Completing the square for HeH₃⁴⁺ as a fork

Nucleus 1 (charge 1) is at (0,0,0); nuclei 2,3 (charge 1) are at height z = 0.6, 0.5 from the z axis, at azimuths 0° and 180°; nucleus 4 (charge 2) is at (0,0,−1). They are held fixed. An electron in ℝ³, at distances r₁, …, r₄ from them, has H = −½Δ − 1/r₁ − 1/r₂ − 1/r₃ − 2/r₄ in atomic units. We bound its ground energy E from below by an inequality that holds point by point.

Bounds are rounded outwards (lower ones down, upper ones up), and the proved floor on W also leaves a small margin. Gaps, and the percentages of them closed, come from the printed numbers.

For any real vector field F, ‖∇ψ + Fψ‖² ≥ 0 shows that E is at least the infimum of W = V + ½div F − ½|F|², V being H's potential. With unit vectors uᵢ pointing away from the nuclei, div uᵢ = 2/rᵢ. So F = u₁ + u₂ + u₃ + 2u₄ cancels V exactly, but reaches |F| = 5 far away and proves only E ≥ −12.5.

The point group C₂v makes the sites within {2,3} equivalent. The distances are
site | to 1 | to 2 | to 3 | to 4
1 | 0 | 0.781 | 0.781 | 1
2 | 0.781 | 0 | 1 | 1.68
4 | 1 | 1.68 | 1.68 | 0

Keep those cusps but let F = Σ fᵢuᵢ weaken with tᵢ = rᵢ/(rᵢ + 1). Then V + ½div F = Σ [(fᵢ − Zᵢ)/rᵢ + ½uᵢ·∇fᵢ], Zᵢ being the charges. Tuning the coefficients, and then searching among round ones nearby, gives
f₁ = 1 − 2t₁ + 2t₁(t₂+t₃) + 3t₁t₄,
f₂ = 1 − 1.5t₂ − 2.5t₂² + t₂t₁ + t₂t₄,
f₄ = 2 − 2t₄ − 5t₄² + 2t₄t₁ + t₄(t₂+t₃),
and the others by symmetry. Far away every t is 1, so Σ fᵢ = 6 + 2×(−1) + (−1) = 3 and W = −4.5. At some nearer points, in floating point, with W from the two rounded columns before it:
point | all tᵢ | all fᵢ | V + ½div F | ½F² | W
centroid | 0.05 0.43 0.43 0.51 | 1.06 0.14 0.14 0.15 | −4.091 | 0.495 | −4.586
midway 1–2 | 0.28 0.28 0.45 0.57 | 1.33 0.62 0.21 −0.03 | −3.913 | 0.302 | −4.215
midway 2–3 | 0.38 0.33 0.33 0.62 | 1.44 0.55 0.55 −0.25 | −3.373 | 0.708 | −4.081
midway 1–4 | 0.33 0.55 0.55 0.33 | 1.40 −0.20 −0.20 1.36 | −4.041 | 0.058 | −4.099
midway 2–4 | 0.24 0.46 0.52 0.46 | 1.32 0.11 −0.10 0.72 | −3.864 | 0.666 | −4.530
At a nucleus W stays finite, but can depend on the direction of approach: −4.76 ± 0.10 at 1, −3.90 ± 0.57 at 2 and −3.52 ± 1.16 at 4. The lowest value that a search finds is −4.870, at the distances 1.2, 1.8, 1.8, 0.55 from the nuclei. Points prove nothing between them, so interval arithmetic covers space, up to symmetry, with about 60000 boxes, and proves W ≥ −4.88 in all of them and beyond. Hence E ≥ −4.88.

W is concave in the coefficients, so tuning them is a convex problem. The proved floors below come from unrounded coefficients, tuned with a penalty on their size and a margin far away to spare boxes; the last column is the optimum without those, on sample points and uncertified. If ten million boxes give no proof, the penalty is raised, and the table counts only the last try. Gaps are measured from the top of −4.6043 ≤ E ≤ −4.5995, which 15 Sturmian shells give in 1.4 s.
terms in fᵢ | coefficients | E ≥ | gap/(−E) | boxes | time | optimum
tᵢ | 3 | −6.65 | 45% | 9000 | 0.8 s | −6.61
up to tᵢ² | 6 | −5.35 | 16% | 90000 | 0.6 s | −5.34
up to tᵢ⁴ | 12 | −5.2 | 13% | 7000000 | 11 s | −5.18
up to tᵢ², tᵢtⱼ | 13 | −4.78 | 3.9% | 300000 | 2.0 s | −4.77
up to tᵢ³, tᵢtⱼ | 16 | −4.699 | 2.2% | 900000 | 4.3 s | −4.696
up to tᵢ⁴, tᵢtⱼ, tᵢ²tⱼ, tᵢtⱼ² | 33 | −4.638 | 0.84% | 3000000 | 12 s | −4.620

From the optimum −5.34, two more powers of tᵢ close 22% of the gap, and the products tᵢtⱼ instead close 77%. Leaving out one product and its symmetric partners lowers the optimum −4.77 to −4.87 for t₁t₄ (1 apart), but widens the fourth row's optimal gap by under a fifth for t₁t₂ (0.781 apart), t₂t₃ (1 apart) or t₂t₄ (1.68 apart).